Be₂⁶⁺ at a bond length of 0.5: a lower bound from the local energy of a Jastrow function, built term by term from a shortlist

Two electrons move around these fixed nuclei, with positions (x, y, z) in bohr:
  1: charge 4 at (0, 0, −0.25)
  2: charge 4 at (0, 0, 0.25)
E is the ground-state energy. In atomic units, without the constant repulsion between the nuclei, H = −∇²/2 + V, where ∇ acts on the coordinates of both electrons, u is the distance between them, and V is 1/u plus the sum over electrons and nuclei of −(charge)/(distance). Write Δ for ∇².
A variational calculation with many Gaussians gives −32.742, a little above E (computed). The task is to prove a lower bound without a basis set.

Terms that are alike share a coefficient, and are written as sums:
  Σ is over all the nuclei
  Σ_K is over the pair (1, 2), 0.50 apart
Inside a sum, a is an electron's distance from the first nucleus and b from the second. So |∇a| = 1 and Δa = 2/a, and c = ∇a·∇b is the cosine of the angle between the directions to the two nuclei. Also r² = x² + y² + z². A term for one electron stands for its sum over both.
Terms for both electrons depend on u and, inside a sum, on the electrons' distances a₁ and a₂ from the nucleus, on Hylleraas's coordinates s = a₁ + a₂ and t = a₁ − a₂, and on the scalar product h of their positions measured from it. In those terms p = a₁a₂, and c is instead h/p, the cosine of the angle between the electrons. Then
  |∇s|² = 2, |∇t|² = 2, |∇u|² = 2, |∇h|² = (s² + t²)/2, ∇s·∇t = 0, ∇s·∇u = s(1 − c)/u, ∇s·∇h = sc, ∇t·∇u = t(1 + c)/u, ∇t·∇h = −tc, ∇u·∇h = −u, Δs = 2s/p, Δt = −2t/p, Δu = 4/u, Δh = 0.
They may also use g = Σ(1/(0.05 + a²)), v = z/√(0.1 + r²) and w = z/(0.1 + r²), with a subscript for the electron.

The local energy of φ = exp(−S) is
  W = Hφ/φ = V + ΔS/2 − |∇S|²/2.
For any state ψ, integration by parts gives ⟨ψ|H − W|ψ⟩ = ∫|∇ψ − ψ∇φ/φ|²/2 ≥ 0, so E ≥ inf W (Barta's inequality). Here S must be finite inside the region. It may have cusps, but no kink across a surface, which would add a delta function to W. W is concave in the coefficients of S, so optimizing them is a convex problem with one constraint for each configuration, and only a few constraints are active. Adding a multiple of f to S changes W at the rate Δf/2 − ∇S·∇f. It can raise the best bound by at most its coefficient times the sum of these rates, weighted by the active constraints' Lagrange multipliers. Limits are for ε → 0⁺. Where W diverges, the constraint is that its leading coefficient is not negative, and the rates are those of that coefficient. The rates use the printed coefficients. Multipliers and optimized values are only computed. The multipliers add up to 1, apart from those where W diverges, and negligible ones are left out. “Proved” means that W ≥ the bound was verified for all configurations by interval arithmetic on boxes, with 1/r as a coordinate far away, and with each pole bounded through its coefficient. In six dimensions that is costly, so only the last S is proved. To keep it affordable, the optimization holds the coefficient of each pole at a nucleus above 0.048, and that of 1/u above 0.15. The proved bound is rounded down, and the gaps and the final percentage come from the printed energies.

Start with S = α Σ(a), a product of orbitals on all the nuclei. W's poles at the nuclei must not be negative, so α ≥ 4. But far away all the ∇a are parallel, so |∇S|² tends to at least 128, and the best bound is only −64. S needs each cusp only near its own nucleus.

The first new term comes from a scan of logarithms and reciprocals of sums over the nuclei, with constants sized from the charges and the variational calculation. Every candidate in turn is added, with all the coefficients roughly optimized, and one is picked by how much of the gap to the computed E it closes, with a penalty for its length. The other candidates shown are sampled afterwards, favouring those that gain, but leaving out any that beat it or nearly tie.

Round 1. About 20 candidates are tried for a term βf, including these:
  f = ln(Σ(1/(1 + a)⁴)), for which, with m for the sum, ∇m = Σ((−4/(1 + a)⁵)∇a), Δm = Σ(20/(1 + a)⁶ − 8/(a(1 + a)⁵)) and Δf = Δm/m − |∇m|²/m².
  f = ln(Σ(exp(−3a))), for which, with m for the sum, ∇m = Σ((−3 exp(−3a))∇a), Δm = Σ((9 − 6/a) exp(−3a)) and Δf = Δm/m − |∇m|²/m².
  f = 1/Σ(1/(1 + a)), for which, with m for the sum, ∇m = Σ((−1/(1 + a)²)∇a), Δm = Σ(2/(1 + a)³ − 2/(a(1 + a)²)) and Δf = 2|∇m|²/m³ − Δm/m².
With all the coefficients optimized again:
  f | best β | bound
  ln(Σ(1/(1 + a)⁴)) | −1.3 | −36.9
  ln(Σ(exp(−3a))) | −1.5 | −34.3
  1/Σ(1/(1 + a)) | 17 | −35.0
Keep ln(Σ(exp(−3a))), so that S = α Σ(a) + β ln(Σ(exp(−3a))).
Refined further, the optimum has β ≈ −1.51 and α ≈ 0.355, and before rounding gives inf W ≈ −34.27 (computed), which leaves a gap of 1.5 to the computed E.
At the optimum, the active constraint is:
  (1) electron 1 at (0.2, 0, −0.24), 0.20 from nucleus 1; electron 2 at (−0.2, 0, 0.24), 0.20 from nucleus 2; u ≈ 0.62: multiplier 1

Later terms often gain nothing until others are there, so a larger search, which is not shown, first makes a shortlist. From about 150 simple terms, sized in the same way, it adds many to S, picking each to reduce the mean square of W's shortfall below a goal near the computed E. It then drops the least useful of them until 10 are left, and repeats the adding and dropping twice more.
The later rounds go back to the S of round 1, and only decide in what order to add these terms, and when to stop. Each optimizes roughly with every unused one, then fully with the three that look best, and keeps the best of those. Their pairs are tried too, and the best pair is kept instead if it does clearly better and none of the three gains much alone. Only then are the pairs shown, without near-ties. A few other terms are drawn at random for comparison. They are never kept, and are left out if they nearly tie with the best of the three, or beat it.

Round 2. The shortlist has 10 candidates for a term γf, and these look best:
  f = Σ(u²/(0.3 + s)³), Δf = Σ(12/(0.3 + s)³ − 12s(1 − c)/(0.3 + s)⁴ − 6su²/(p(0.3 + s)⁴) + 24u²/(0.3 + s)⁵).
  f = 1/(0.2 + r²), Δf = 8r²/(0.2 + r²)³ − 6/(0.2 + r²)².
  f = ln(0.5 + u), Δf = 4/(u(0.5 + u)) − 2/(0.5 + u)².
Others, for comparison:
  f = Σ(ln(0.02 + a²)), Δf = Σ(6/(0.02 + a²) − 4a²/(0.02 + a²)²).
  f = Σ_K(ln(0.2 + (a − b)²)), Δf = Σ_K(4(a − b)/(a(0.2 + (a − b)²)) − 4(a − b)/(b(0.2 + (a − b)²)) + 4(1 − c)/(0.2 + (a − b)²) + 8(a − b)²(c − 1)/(0.2 + (a − b)²)²).
With all the coefficients optimized again:
  f | rate at (1) | best γ | bound
  Σ(u²/(0.3 + s)³) | −8.1 | −0.033 | −34.08
  1/(0.2 + r²) | 14 | 0.019 | −34.03
  ln(0.5 + u) | −4.5 | −0.10 | −33.87
  Σ(ln(0.02 + a²)) | −12 | −0.027 | −34.17
  Σ_K(ln(0.2 + (a − b)²)) | −4.8 | −0.0040 | −34.26
Keep ln(0.5 + u), so that S = α Σ(a) + β ln(Σ(exp(−3a))) + γ ln(0.5 + u).
Refined further, the optimum has γ ≈ −0.104, β ≈ −1.53 and α ≈ 0.362, and before rounding gives inf W ≈ −33.88 (computed), which leaves a gap of 1.1.
At the optimum, the active constraints are:
  (1) electron 1 at (0.19, 0, 0.25), 0.19 from nucleus 2; electron 2 at (0.19, 0, −0.25), 0.19 from nucleus 1; u ≈ 0.50: multiplier 0.91
  (2) electron 1 at (0.27, 0, −0.15), 0.29 from nucleus 1; electron 2 at (−0.27, 0, 0.15), 0.29 from nucleus 2; u ≈ 0.62: multiplier 0.09

Round 3. The shortlist has nine candidates for a term δf, and these look best:
  f = Σ_K(1/(a + b)), Δf = Σ_K(−2/(a(a + b)²) − 2/(b(a + b)²) + 4(1 + c)/(a + b)³).
  f = (w₁ − w₂)².
  f = (v₁ − v₂)²/(0.5 + u).
Others, for comparison:
  f = Σ(t⁴/(1 + s)⁴), Δf = Σ(24t²/(1 + s)⁴ − 8t⁴/(p(1 + s)⁴) − 8st⁴/(p(1 + s)⁵) + 40t⁴/(1 + s)⁶).
  f = Σ_K(1/(0.02 + ab)), Δf = Σ_K(−2a/(b(0.02 + ab)²) − 2b/(a(0.02 + ab)²) − 2c/(0.02 + ab)² + 2a²/(0.02 + ab)³ + 2b²/(0.02 + ab)³ + 4abc/(0.02 + ab)³).
  f = Σ(√(0.2 + a²)), Δf = Σ(3/√(0.2 + a²) − a²/((0.2 + a²)√(0.2 + a²))).
With all the coefficients optimized again:
  f | rates at (1), (2) | weighted sum | best δ | bound
  Σ_K(1/(a + b)) | 14, 14 | 14 | 0.026 | −33.56
  (w₁ − w₂)² | −95, 9.2 | −86 | −0.0049 | −33.62
  (v₁ − v₂)²/(0.5 + u) | −22, 3.6 | −20 | −0.025 | −33.48
  Σ(t⁴/(1 + s)⁴) | 0.27, 0.093 | 0.25 | 0.089 | −33.85
  Σ_K(1/(0.02 + ab)) | 340, 200 | 330 | 0.000054 | −33.86
  Σ(√(0.2 + a²)) | 1.7, 0.83 | 1.6 | 0.19 | −33.59
Keep (v₁ − v₂)²/(0.5 + u), so that S = α Σ(a) + β ln(Σ(exp(−3a))) + γ ln(0.5 + u) + δ(v₁ − v₂)²/(0.5 + u).
Refined further, the optimum has δ ≈ −0.0247, γ ≈ −0.177, β ≈ −1.46 and α ≈ 0.462, and before rounding gives inf W ≈ −33.48 (computed), which leaves a gap of 0.74.
At the optimum, the active constraints are:
  (1) electron 1 at (0.154, 0, 0.212), 0.16 from nucleus 2; electron 2 at (0.315, 0, −0.142), 0.33 from nucleus 1; u ≈ 0.39: multiplier 0.44
  (2) electron 1 at (0.29, 0, 0), 0.38 from nuclei 1 and 2; electron 2 at (−0.29, 0, 0), 0.38 from nuclei 1 and 2; u ≈ 0.58: multiplier 0.43
  (3) electron 1 at (0, 0, 0.313), 0.063 from nucleus 2; electron 2 at (0, 0, 0.792), 0.54 from nucleus 2; u ≈ 0.48: multiplier 0.13
  (4) electron 1 at (ε, 0, 0.25), on nucleus 2; electron 2 at (0.27, 0, 0.64), 0.47 from nucleus 2; u ≈ 0.47: εW → α − 2.45β − 4 (to three digits), multiplier 0.43

Round 4. The shortlist has eight candidates for a term ηf, and these look best:
  f = g₁g₂.
  f = 1/(0.2 + r²).
  f = z²/(0.05 + r²), Δf = 2/(0.05 + r²) − 14z²/(0.05 + r²)² + 8r²z²/(0.05 + r²)³.
Others, for comparison:
  f = (g₁ − g₂)²/(0.5 + u).
  f = Σ(t²/(0.3 + s + u)), Δf = Σ(4/(0.3 + s + u) − 4t²/(p(0.3 + s + u)) − 4t²(2 + c)/(u(0.3 + s + u)²) − 2st²/(p(0.3 + s + u)²) + 4st²(1 − c)/(u(0.3 + s + u)³) + 8t²/(0.3 + s + u)³).
With all the coefficients optimized again:
  f | rates at (1), (2), (3), (4) | weighted sum | best η | bound
  g₁g₂ | 1700, 2300, −1200, 0 | 1600 | 0.000045 | −33.44
  1/(0.2 + r²) | 5.7, 10, 32, 0 | 11 | 0.012 | −33.40
  z²/(0.05 + r²) | 0.91, 15, −24, 0 | 3.7 | 0.022 | −33.45
  (g₁ − g₂)²/(0.5 + u) | 1200, 1700, −25000, 0 | −2000 | −0.0000087 | −33.48
  Σ(t²/(0.3 + s + u)) | 0.52, 2.4, −9.5, −0.90 | −0.36 | no gain (meaning under about 1% of what is left to gain)
Keep 1/(0.2 + r²), so that S = α Σ(a) + β ln(Σ(exp(−3a))) + γ ln(0.5 + u) + δ(v₁ − v₂)²/(0.5 + u) + η/(0.2 + r²).
Refined further, the optimum has η ≈ 0.0124, δ ≈ −0.0184, γ ≈ −0.154, β ≈ −1.44 and α ≈ 0.534, and before rounding gives inf W ≈ −33.4 (computed), which leaves a gap of 0.66.
At the optimum, the active constraints are:
  (1) electron 1 at (0.25, 0, 0), 0.35 from nuclei 1 and 2; electron 2 at (−0.25, 0, 0), 0.35 from nuclei 1 and 2; u ≈ 0.50: multiplier 0.38
  (2) electron 1 at (0.18, 0, 0.2), 0.19 from nucleus 2; electron 2 at (0.18, 0, −0.2), 0.19 from nucleus 1; u ≈ 0.40: multiplier 0.32
  (3) electron 1 at (0, 0, 0.33), 0.080 from nucleus 2; electron 2 at (0, 0, 1.05), 0.80 from nucleus 2; u ≈ 0.72: multiplier 0.24
  (4) electron 1 at (0.15, 0, 0), 0.29 from nuclei 1 and 2; electron 2 at (0.8, 0, 0), 0.84 from nuclei 1 and 2; u ≈ 0.65: multiplier 0.06

Round 5. The shortlist has seven candidates for a term ζf, and these look best:
  f = Σ(t²/(0.5 + u)²), Δf = Σ(4/(0.5 + u)² − 4t²/(p(0.5 + u)²) − 8t²(2 + c)/(u(0.5 + u)³) + 12t²/(0.5 + u)⁴).
  f = Σ_K(1/(a + b)).
  f = Σ(u²/(0.3 + s)³).
Others, for comparison:
  f = Σ_K(1/(0.2 + ab)), Δf = Σ_K(−2a/(b(0.2 + ab)²) − 2b/(a(0.2 + ab)²) − 2c/(0.2 + ab)² + 2a²/(0.2 + ab)³ + 2b²/(0.2 + ab)³ + 4abc/(0.2 + ab)³).
  f = Σ(t²/(1 + s + u)²), Δf = Σ(4/(1 + s + u)² − 4t²/(p(1 + s + u)²) − 8t²(2 + c)/(u(1 + s + u)³) − 4st²/(p(1 + s + u)³) + 12st²(1 − c)/(u(1 + s + u)⁴) + 24t²/(1 + s + u)⁴).
With all the coefficients optimized again:
  f | rates at (1), (2), (3), (4) | weighted sum | best ζ | bound
  Σ(t²/(0.5 + u)²) | 4, −1.4, −16, −9.0 | −3.3 | −0.053 | −33.31
  Σ_K(1/(a + b)) | 8.9, 7.2, 8.6, −3.0 | 7.6 | 0.0068 | −33.36
  Σ(u²/(0.3 + s)³) | −5.6, 11, 5.4, 4.0 | 2.9 | 0.019 | −33.36
  Σ_K(1/(0.2 + ab)) | 10, 2.8, −43, 5.3 | −5.3 | −0.0080 | −33.39
  Σ(t²/(1 + s + u)²) | 0.82, 0.16, −2.5, −1.2 | −0.31 | −0.20 | −33.38
Keep Σ(t²/(0.5 + u)²), so that S = α Σ(a) + β ln(Σ(exp(−3a))) + γ ln(0.5 + u) + δ(v₁ − v₂)²/(0.5 + u) + η/(0.2 + r²) + ζ Σ(t²/(0.5 + u)²).
Refined further, the optimum has ζ ≈ −0.0524, η ≈ 0.0168, δ ≈ −0.0196, γ ≈ −0.18, β ≈ −1.39 and α ≈ 0.64, and before rounding gives inf W ≈ −33.31 (computed), which leaves a gap of 0.57.
At the optimum, the active constraints are:
  (1) electron 1 at (0.075, 0.206, 0.169), 0.23 from nucleus 2; electron 2 at (0.22, 0, −0.165), 0.24 from nucleus 1; u ≈ 0.42: multiplier 0.6
  (2) electron 1 at (0, 0, 0.35), 0.10 from nucleus 2; electron 2 at (0.63, 0, 1.49), 1.4 from nucleus 2; u ≈ 1.3: multiplier 0.24
  (3) electron 1 at (−0.21, 0, 0), 0.33 from nuclei 1 and 2; electron 2 at (0.21, 0, 0), 0.33 from nuclei 1 and 2; u ≈ 0.42: multiplier 0.16
  (4) electron 1 at (ε, 0, 0.25), on nucleus 2; electron 2 at (0.9/ε, 0, 0.4/ε), far away: εW → α − 2.45β − 4 (to three digits), multiplier 0.66

Round 6. The shortlist has six candidates for a term κf, and these look best:
  f = Σ_K(1/(a + b)).
  f = Σ(u²/(0.3 + s)³).
  f = g₁g₂.
Others, for comparison:
  f = Σ(t²u/(0.3 + s)²), Δf = Σ(4t²(2 + c)/(u(0.3 + s)²) + 4u/(0.3 + s)² − 4t²u/(p(0.3 + s)²) + 4st²(c − 1)/(u(0.3 + s)³) − 4st²u/(p(0.3 + s)³) + 12t²u/(0.3 + s)⁴).
  f = Σ(u²/(0.5 + s + u)²), Δf = Σ(12/(0.5 + s + u)² − 8s(1 − c)/(0.5 + s + u)³ − 24u/(0.5 + s + u)³ − 4su²/(p(0.5 + s + u)³) + 12su(1 − c)/(0.5 + s + u)⁴ + 24u²/(0.5 + s + u)⁴).
  f = Σ(t⁴/(0.3 + s)⁴), Δf = Σ(24t²/(0.3 + s)⁴ − 8t⁴/(p(0.3 + s)⁴) − 8st⁴/(p(0.3 + s)⁵) + 40t⁴/(0.3 + s)⁶).
  f = 1/(0.02 + r²), Δf = 8r²/(0.02 + r²)³ − 6/(0.02 + r²)².
With all the coefficients optimized again:
  f | rates at (1), (2), (3), (4) | weighted sum | best κ | bound
  Σ_K(1/(a + b)) | 10, 11, 2.4, −4.0 | 6.4 | 0.015 | −33.230
  Σ(u²/(0.3 + s)³) | 5.7, 2.9, −3.6, 0 | 3.5 | 0.015 | −33.262
  g₁g₂ | 2800, −130, 2200, 0 | 2000 | 0.000060 | −33.228
  Σ(t²u/(0.3 + s)²) | 2.4, −2.9, 1.8, −4.0 | −1.6 | no gain
  Σ(u²/(0.5 + s + u)²) | 0.81, 0.72, −1.3, 0 | 0.45 | 0.065 | −33.276
  Σ(t⁴/(0.3 + s)⁴) | 1.36, −3.14, 0, 0 | 0.062 | no gain
  1/(0.02 + r²) | 440, 210, 530, 0 | 400 | 0.000056 | −33.283
Keep g₁g₂, so that S = α Σ(a) + β ln(Σ(exp(−3a))) + γ ln(0.5 + u) + δ(v₁ − v₂)²/(0.5 + u) + η/(0.2 + r²) + ζ Σ(t²/(0.5 + u)²) + κg₁g₂.
Refined further, the optimum has κ ≈ 0.0000594, ζ ≈ −0.0514, η ≈ 0.014, δ ≈ −0.022, γ ≈ −0.19, β ≈ −1.42 and α ≈ 0.6, and before rounding gives inf W ≈ −33.23 (computed), which leaves a gap of 0.49.
At the optimum, the active constraints are:
  (1) electron 1 at (0.045, 0.228, 0.113), 0.27 from nucleus 2; electron 2 at (0.233, 0, −0.113), 0.27 from nucleus 1; u ≈ 0.37: multiplier 0.53
  (2) electron 1 at (0.01, 0, 0.37), 0.12 from nucleus 2; electron 2 at (0.43, 0, 1.4), 1.2 from nucleus 2; u ≈ 1.1: multiplier 0.22
  (3) electron 1 at (−0.18, 0.15, 0), 0.34 from nuclei 1 and 2; electron 2 at (0.23, 0, 0), 0.34 from nuclei 1 and 2; u ≈ 0.44: multiplier 0.12
  (4) electron 1 at (0, 0, 0.34), 0.090 from nucleus 2; electron 2 at (0, 0, −0.34), 0.090 from nucleus 1; u ≈ 0.68: multiplier 0.07
  (5) electron 1 at (0.11, 0, 0.19), 0.13 from nucleus 2; electron 2 at (0.11, 0, −0.19), 0.13 from nucleus 1; u ≈ 0.38: multiplier 0.06

Round 7. The shortlist has five candidates for a term νf, and these look best:
  f = Σ(t²u/(0.3 + s)³), Δf = Σ(4t²(2 + c)/(u(0.3 + s)³) + 4u/(0.3 + s)³ − 4t²u/(p(0.3 + s)³) + 6st²(c − 1)/(u(0.3 + s)⁴) − 6st²u/(p(0.3 + s)⁴) + 24t²u/(0.3 + s)⁵).
  f = Σ_K(1/(a + b)).
  f = z²/(0.05 + r²).
Another, for comparison:
  f = Σ(ln(0.1 + a)), Δf = Σ(2/(a(0.1 + a)) − 1/(0.1 + a)²).
With all the coefficients optimized again:
  f | rates at (1), (2), (3), (4), (5) | weighted sum | best ν | bound
  Σ(t²u/(0.3 + s)³) | 2.0, 1.4, 1.8, −16, 3.6 | 0.68 | 0.019 | −33.22
  Σ_K(1/(a + b)) | 9.1, 13, 6.3, 15, −23 | 8.1 | 0.0079 | −33.17
  z²/(0.05 + r²) | 11.7, −17.3, 19.3, −36.1, −9.18 | 1.6 | 0.021 | −33.21
  Σ(ln(0.1 + a)) | −7.4, −10, −4.7, 23, 24 | −3.6 | −0.0051 | −33.21
Keep Σ_K(1/(a + b)), so that S = α Σ(a) + β ln(Σ(exp(−3a))) + γ ln(0.5 + u) + δ(v₁ − v₂)²/(0.5 + u) + η/(0.2 + r²) + ζ Σ(t²/(0.5 + u)²) + κg₁g₂ + ν Σ_K(1/(a + b)).
Refined further, the optimum has ν ≈ 0.00807, κ ≈ 0.0000498, ζ ≈ −0.0597, η ≈ 0.0131, δ ≈ −0.0196, γ ≈ −0.183, β ≈ −1.41 and α ≈ 0.614, and before rounding gives inf W ≈ −33.17 (computed), which leaves a gap of 0.43.
At the optimum, the active constraints are:
  (1) electron 1 at (0.04, 0.26, 0.15), 0.28 from nucleus 2; electron 2 at (0.27, 0, −0.15), 0.29 from nucleus 1; u ≈ 0.46: multiplier 0.517
  (2) electron 1 at (0.006, 0, 0.374), 0.12 from nucleus 2; electron 2 at (1.089, 0, 1.095), 1.4 from nucleus 2; u ≈ 1.3: multiplier 0.25
  (3) electron 1 at (−0.23, 0, 0), 0.34 from nuclei 1 and 2; electron 2 at (0.23, 0, 0), 0.34 from nuclei 1 and 2; u ≈ 0.46: multiplier 0.12
  (4) electron 1 at (0.06, 0, 0.15), 0.12 from nucleus 2; electron 2 at (0.06, 0, −0.15), 0.12 from nucleus 1; u ≈ 0.30: multiplier 0.11
  (5) electron 1 at (0, 0, −0.34), 0.090 from nucleus 1; electron 2 at (0, 0, 0.34), 0.090 from nucleus 2; u ≈ 0.68: multiplier 0.003
  (6) electron 1 at (ε, 0, 0.25), on nucleus 2; electron 2 at (1/ε, 0, −0.1/ε), far away: εW → α − 2.45β − 4ν − 4 (to three digits), multiplier 1

Round 8. The shortlist has four candidates for a term τf, and these look best:
  f = Σ(u²/(0.3 + s)³).
  f = Σ(t²u/(0.3 + s)³).
  f = z²/(0.05 + r²).
Others, for comparison:
  f = Σ(t⁴/(0.3 + s)⁴).
  f = Σ(u²/(0.5 + s)³), Δf = Σ(12/(0.5 + s)³ − 12s(1 − c)/(0.5 + s)⁴ − 6su²/(p(0.5 + s)⁴) + 24u²/(0.5 + s)⁵).
  f = ln(Σ(1/(0.3 + a²))), for which, with m for the sum, ∇m = Σ((−2a/(0.3 + a²)²)∇a), Δm = Σ(8a²/(0.3 + a²)³ − 6/(0.3 + a²)²) and Δf = Δm/m − |∇m|²/m².
  f = Σ(u²/(0.5 + s + u)²).
With all the coefficients optimized again:
  f | rates at (1), (2), (3), (4), (5), (6) | weighted sum | best τ | bound
  Σ(u²/(0.3 + s)³) | 3.1, 2.8, −4.7, 22, −30, 0 | 4.1 | 0.018 | −33.13
  Σ(t²u/(0.3 + s)³) | 2.0, 0.35, 2.0, 5.8, −16, 0 | 2.0 | 0.024 | −33.14
  z²/(0.05 + r²) | 7.9, −16, 19, −6.4, −36, 0 | 1.6 | 0.025 | −33.16
  Σ(t⁴/(0.3 + s)⁴) | 0.75, −0.42, 0, 2.8, −2.3, 0 | 0.58 | 0.012 | −33.17
  Σ(u²/(0.5 + s)³) | 1.6, 1.9, −2.7, 12, −17, 0 | 2.2 | 0.026 | −33.14
  ln(Σ(1/(0.3 + a²))) | 0.20, 4.7, −2.9, −13, −4.5, 0 | −0.51 | −0.021 | −33.17
  Σ(u²/(0.5 + s + u)²) | 0.13, 0.53, −1.6, 4.6, −4.8, 0 | 0.50 | 0.062 | −33.15
Some pairs, as τf + ξg:
  f | g | best τ, ξ | bound
  Σ(t²u/(0.3 + s)³) | z²/(0.05 + r²) | 0.044, 0.045 | −33.10
  Σ(u²/(0.3 + s)³) | Σ(t²u/(0.3 + s)³) | 0.014, 0.017 | −33.11
  Σ(u²/(0.3 + s)³) | z²/(0.05 + r²) | 0.012, 0.016 | −33.11
Keep Σ(t²u/(0.3 + s)³) and z²/(0.05 + r²), so that S = α Σ(a) + β ln(Σ(exp(−3a))) + γ ln(0.5 + u) + δ(v₁ − v₂)²/(0.5 + u) + η/(0.2 + r²) + ζ Σ(t²/(0.5 + u)²) + κg₁g₂ + ν Σ_K(1/(a + b)) + τ Σ(t²u/(0.3 + s)³) + ξz²/(0.05 + r²).
Refined further, the optimum has ξ ≈ 0.0456, τ ≈ 0.0436, ν ≈ 0.0177, κ ≈ 0.0000158, ζ ≈ −0.0738, η ≈ 0.00494, δ ≈ −0.0406, γ ≈ −0.199, β ≈ −1.5 and α ≈ 0.45, and before rounding gives inf W ≈ −33.1 (computed), which leaves a gap of 0.36.
At the optimum, the active constraints are:
  (1) electron 1 at (0.01, 0.28, 0.16), 0.29 from nucleus 2; electron 2 at (0.29, 0, −0.16), 0.30 from nucleus 1; u ≈ 0.51: multiplier 0.52
  (2) electron 1 at (−0.032, 0, 0.345), 0.10 from nucleus 2; electron 2 at (1.054, 0, 1.156), 1.4 from nucleus 2; u ≈ 1.4: multiplier 0.22
  (3) electron 1 at (−0.07, 0, 0.13), 0.14 from nucleus 2; electron 2 at (0.07, 0, −0.13), 0.14 from nucleus 1; u ≈ 0.30: multiplier 0.16
  (4) electron 1 at (0.08, 0.18, 0.17), 0.21 from nucleus 2; electron 2 at (0.33, 0, 0.03), 0.40 from nucleus 2; u ≈ 0.34: multiplier 0.08
  (5) electron 1 at (0.04, 0, 0.37), 0.13 from nucleus 2; electron 2 at (0.31, 0, 0.4), 0.34 from nucleus 2; u ≈ 0.27: multiplier 0.02
  (6) electron 1 at (ε, 0, 0.25), on nucleus 2; electron 2 at (1, 0, −0.53), 1.0 from nucleus 1; u ≈ 1.3: εW → α − 2.45β − 0.811ζ − 4ν − 1.85τ − 4 (to three digits), multiplier 0.66

Round 9. The shortlist has two candidates for a term θf:
  f = (w₁ − w₂)².
  f = Σ(u²/(0.3 + s)³).
Others, for comparison:
  f = Σ(h²/(0.3 + s)⁴), Δf = Σ((s² + t²)/(0.3 + s)⁴ − 8h²s/(p(0.3 + s)⁵) − 16hsc/(0.3 + s)⁵ + 40h²/(0.3 + s)⁶).
  f = u, Δf = 4/u.
  f = Σ(h/(0.5 + s)³), Δf = Σ(−6hs/(p(0.5 + s)⁴) − 6sc/(0.5 + s)⁴ + 24h/(0.5 + s)⁵).
With all the coefficients optimized again:
  f | rates at (1), (2), (3), (4), (5), (6) | weighted sum | best θ | bound
  (w₁ − w₂)² | 12, −41, −150, 25, −6.7, 0 | −25 | −0.0045 | −33.03
  Σ(u²/(0.3 + s)³) | 1.8, 1.0, 15, 6.3, 13, −0.80 | 3.8 | 0.011 | −33.07
  Σ(h²/(0.3 + s)⁴) | 0.43, 0.063, −0.077, −0.029, −0.48, 0 | 0.21 | 0.041 | −33.09
  u | −1.1, −1.7, 7.5, 2.4, 5.5, 0 | 0.56 | 0.017 | −33.09
  Σ(h/(0.5 + s)³) | −0.067, −0.61, −3.4, −1.5, −3.0, 0 | −0.89 | −0.034 | −33.08
Keep (w₁ − w₂)², so that S = α Σ(a) + β ln(Σ(exp(−3a))) + γ ln(0.5 + u) + δ(v₁ − v₂)²/(0.5 + u) + η/(0.2 + r²) + ζ Σ(t²/(0.5 + u)²) + κg₁g₂ + ν Σ_K(1/(a + b)) + τ Σ(t²u/(0.3 + s)³) + ξz²/(0.05 + r²) + θ(w₁ − w₂)².
Refined further, the optimum has θ ≈ −0.00442, ξ ≈ 0.0451, τ ≈ 0.0503, ν ≈ 0.00911, κ ≈ 0.0000465, ζ ≈ −0.0425, η ≈ 0.00829, δ ≈ −0.0204, γ ≈ −0.182, β ≈ −1.52 and α ≈ 0.425, and before rounding gives inf W ≈ −33.027 (computed), which leaves a gap of 0.29.
At the optimum, the active constraints with the largest multipliers, apart from those where W diverges, are:
  (1) electron 1 at (0.12, 0.27, 0.21), 0.30 from nucleus 2; electron 2 at (0.3, 0, −0.21), 0.30 from nucleus 1; u ≈ 0.53: multiplier 0.55
  (2) electron 1 at (−0.13, 0, 0.1), 0.20 from nucleus 2; electron 2 at (0.13, 0, 0.1), 0.20 from nucleus 2; u ≈ 0.26: multiplier 0.19
  (3) electron 1 at (−0.003, 0, 0.346), 0.096 from nucleus 2; electron 2 at (0.462, 0, 1.036), 0.91 from nucleus 2; u ≈ 0.83: multiplier 0.16
  (4) electron 1 at (0, 0, −0.12), 0.13 from nucleus 1; electron 2 at (0, 0, 0.12), 0.13 from nucleus 2; u ≈ 0.24: multiplier 0.05

Round 10. The shortlist has one candidate for a term ωf:
  f = Σ(u²/(0.3 + s)³).
With all the coefficients optimized again:
  f | best ω | bound
  Σ(u²/(0.3 + s)³) | 0.015 | −32.995
Keep Σ(u²/(0.3 + s)³), so that S = α Σ(a) + β ln(Σ(exp(−3a))) + γ ln(0.5 + u) + δ(v₁ − v₂)²/(0.5 + u) + η/(0.2 + r²) + ζ Σ(t²/(0.5 + u)²) + κg₁g₂ + ν Σ_K(1/(a + b)) + τ Σ(t²u/(0.3 + s)³) + ξz²/(0.05 + r²) + θ(w₁ − w₂)² + ω Σ(u²/(0.3 + s)³).
Refined further, the optimum has ω ≈ 0.015, θ ≈ −0.00393, ξ ≈ 0.0475, τ ≈ 0.0475, ν ≈ 0.0109, κ ≈ 0.000041, ζ ≈ −0.0465, η ≈ 0.0078, δ ≈ −0.0226, γ ≈ −0.213, β ≈ −1.53 and α ≈ 0.42, and before rounding gives inf W ≈ −32.995 (computed), which leaves a gap of 0.25.

With the coefficients rounded one at a time, optimizing the rest again, and with room left for the interval arithmetic,
  S = 0.405 Σ(a) − 1.534 ln(Σ(exp(−3a))) − 0.212 ln(0.5 + u) − 0.023(v₁ − v₂)²/(0.5 + u) + 0.007/(0.2 + r²) − 0.045 Σ(t²/(0.5 + u)²) + 0.00004g₁g₂ + 0.011 Σ_K(1/(a + b)) + 0.048 Σ(t²u/(0.3 + s)³) + 0.05z²/(0.05 + r²) − 0.004(w₁ − w₂)² + 0.015 Σ(u²/(0.3 + s)³)
is proved to give E ≥ −33.02. Without the electrons' repulsion the energy would be −35.28 (computed), so the bound recovers about 89% of what the repulsion adds.